Casimir bounds for a Heisenberg magnet on a graph of twelve sites and 13 bonds

Site i has spin sᵢ and spin vector Sᵢ (ħ = 1). Enclose the lowest eigenvalue E₀ of
  (a) H = 4S₁·S₂ + 4S₂·S₃ + 4S₂·S₄ + 5S₃·S₅ + 4S₄·S₆ + S₄·S₇ + 4S₅·S₈ + 5S₆·S₉ + S₇·S₈ + S₇·S₁₀ + 5S₉·S₁₁ + S₁₀·S₁₁ + 5S₁₁·S₁₂, with all spins 1
  (b) H = S₁·S₂ + S₂·S₃ + S₂·S₄ + 3S₃·S₅ + S₄·S₆ + S₄·S₇ + S₅·S₈ + S₆·S₉ + 3S₇·S₈ + 3S₇·S₁₀ + S₉·S₁₁ + S₁₀·S₁₁ + 3S₁₁·S₁₂, with all spins 1/2
  (c) H = 4S₁·S₂ + 2S₂·S₃ + 2S₂·S₄ + 2S₃·S₅ + 3S₄·S₆ + 2S₄·S₇ + 2S₅·S₈ + 4S₆·S₉ + 2S₇·S₈ + 2S₇·S₁₀ + 3S₉·S₁₁ + 4S₁₀·S₁₁ + 4S₁₁·S₁₂, with spin 1 on sites 1, 3, 4, 7 and 9; 1/2 on sites 2, 5, 6, 8, 10, 11 and 12

Bounds are rounded outwards (lower ones down, upper ones up). Percentages come from the rounded numbers as printed.

(a) Giving each term its own lowest eigenvalue, E₀ ≥ −88. Larger blocks can do better, and the addition of angular momenta solves some of them.

If the spins of two groups of sites add up to p ≥ q, the scalar product of their spin vectors is at least −q(p + 1). Allowing stars (a site with some of its neighbours), write H as the sum of the left sides in
  S₃·S₅ ≥ −1·2 = −2
  S₆·S₉ ≥ −2
  4S₂·(S₁ + S₃ + S₄) ≥ −4·1·4 = −16
  4S₅·(S₃ + S₈) ≥ −4·1·3 = −12
  4S₆·(S₄ + S₉) ≥ −12
  S₇·(S₄ + S₈ + S₁₀) ≥ −1·4 = −4
  4S₁₁·(S₉ + S₁₂) ≥ −12
  S₁₁·(S₉ + S₁₀ + S₁₂) ≥ −4
The shared terms add up: 1 + 4 = 5 for S₃·S₅, S₆·S₉; 4 + 1 = 5 for S₉·S₁₁, S₁₁·S₁₂. So E₀ ≥ −64.

For an upper bound, take the state with
  S₁ + S₄ (spin 2) and S₂ coupled to spin 1 up, with scalar product −3 and ⟨S₁ᶻ⟩ = ⟨S₄ᶻ⟩ = 3/4, ⟨S₂ᶻ⟩ = −1/2
  S₃ + S₈ (spin 2) and S₅ coupled to spin 1 up, with scalar product −3 and ⟨S₃ᶻ⟩ = ⟨S₈ᶻ⟩ = 3/4, ⟨S₅ᶻ⟩ = −1/2
  S₉ + S₁₂ (spin 2) and S₆ + S₁₁ (spin 2) coupled to spin 0, with scalar product −6
  S₁₀ᶻ = 1, S₇ᶻ = −1
In a group of sites at its largest spin p, Sᵢ acts as sᵢ/p times the group's spin, and an inner bond gives sᵢsⱼ. The moments follow from a rule: if spins p and q are coupled to total spin S with Sᶻ = S, the first has the mean z component [S(S+1) + p(p+1) − q(q+1)]/(2S + 2). A bond between separate factors of the state gives ⟨Sᵢᶻ⟩⟨Sⱼᶻ⟩. This gives ⟨H⟩ = 4·(−3/2) + 4·(−1/2)·(3/4) + 4·(−3/2) + 5·(−3/2) + (3/4)·(−1) + 4·(−3/2) + 5·(−3/2) + (−1)·(3/4) − 1 + 5·(−3/2) + 5·(−3/2) = −52.

Hence −64 ≤ E₀ ≤ −52, a gap of 23% of the trial energy's depth below the spectrum's mean (at 0).

(b) Term by term, E₀ ≥ −63/4.

Allowing stars, write H as the sum of the left sides in
  2S₃·S₅ ≥ −2·(1/2)·(3/2) = −3/2
  2S₁₁·S₁₂ ≥ −3/2
  S₂·(S₁ + S₃ + S₄) ≥ −(1/2)·(5/2) = −5/4
  S₅·(S₃ + S₈) ≥ −(1/2)·2 = −1
  S₆·(S₄ + S₉) ≥ −1
  2S₇·(S₈ + S₁₀) ≥ −2·(1/2)·2 = −2
  S₇·(S₄ + S₈ + S₁₀) ≥ −5/4
  S₁₁·(S₉ + S₁₀ + S₁₂) ≥ −5/4
Here 2 + 1 = 3 for S₃·S₅, S₁₁·S₁₂, S₇·S₈, S₇·S₁₀. So E₀ ≥ −43/4 = −10.75.

For an upper bound, take the state with
  S₁ + S₄ (spin 1) and S₂ coupled to spin 1/2 up, with scalar product −1 and ⟨S₁ᶻ⟩ = ⟨S₄ᶻ⟩ = 1/3, ⟨S₂ᶻ⟩ = −1/6
  S₈ + S₁₀ (spin 1) and S₇ coupled to spin 1/2 up, with scalar product −1 and ⟨S₇ᶻ⟩ = −1/6, ⟨S₈ᶻ⟩ = ⟨S₁₀ᶻ⟩ = 1/3
  the singlets S₁₁·S₁₂ = S₃·S₅ = S₆·S₉ = −3/4
This gives ⟨H⟩ = −1/2 − 1/2 + 3·(−3/4) + (1/3)·(−1/6) − 3/4 + 3·(−1/2) + 3·(−1/2) + 3·(−3/4) = −335/36 ≤ −9.3055.

Hence −10.75 ≤ E₀ ≤ −9.3055, a gap of 16% of the trial energy's depth below the spectrum's mean (at 0). Numerically (uncertified) E₀ ≈ −9.7716, so the lower bound has 68% of the slack.

(c) Term by term, E₀ ≥ −71/2.

Allowing stars, write H as the sum of the left sides in
  2S₁·S₂ ≥ −2
  S₆·S₉ ≥ −1
  2S₂·(S₁ + S₃ + S₄) ≥ −2·(1/2)·4 = −4
  2S₅·(S₃ + S₈) ≥ −2·(1/2)·(5/2) = −5/2
  3S₆·(S₄ + S₉) ≥ −3·(1/2)·3 = −9/2
  2S₇·(S₄ + S₈ + S₁₀) ≥ −2·1·3 = −6
  S₁₁·(S₁₀ + S₁₂) ≥ −1
  3S₁₁·(S₉ + S₁₀ + S₁₂) ≥ −9/2
Here 2 + 2 = 4 for S₁·S₂; 1 + 3 = 4 for S₆·S₉, S₁₀·S₁₁, S₁₁·S₁₂. So E₀ ≥ −51/2 = −25.5.

For an upper bound, take the state with
  S₁ and S₂ coupled to spin 1/2 down, with scalar product −1 and ⟨S₁ᶻ⟩ = −2/3, ⟨S₂ᶻ⟩ = 1/6
  S₄ + S₈ + S₁₀ (spin 2) and S₇ coupled to spin 1 down, with scalar product −3 and ⟨S₄ᶻ⟩ = −3/4, ⟨S₇ᶻ⟩ = 1/2, ⟨S₈ᶻ⟩ = ⟨S₁₀ᶻ⟩ = −3/8
  S₅ and S₃ coupled to spin 1/2 down, with scalar product −1 and ⟨S₃ᶻ⟩ = −2/3, ⟨S₅ᶻ⟩ = 1/6
  S₉ + S₁₂ (spin 3/2) and S₆ + S₁₁ (spin 1) coupled to spin 1/2 down, with scalar product −5/2 and ⟨S₆ᶻ⟩ = ⟨S₁₁ᶻ⟩ = 1/6, ⟨S₉ᶻ⟩ = −5/9, ⟨S₁₂ᶻ⟩ = −5/18
This gives ⟨H⟩ = 4·(−1) + 2·(1/6)·(−2/3) + 2·(1/6)·(−3/4) + 2·(−1) + 3·(−3/4)·(1/6) + 2·(−3/2) + 2·(1/6)·(−3/8) + 4·(−5/6) + 2·(−3/4) + 2·(−3/4) + 3·(−5/6) + 4·(−3/8)·(1/6) + 4·(−5/12) = −373/18 ≤ −20.7222.

Hence −25.5 ≤ E₀ ≤ −20.7222, a gap of 23% of the trial energy's depth below the spectrum's mean (at 0). Numerically E₀ ≈ −23.6591, so the upper bound has 61% of the slack.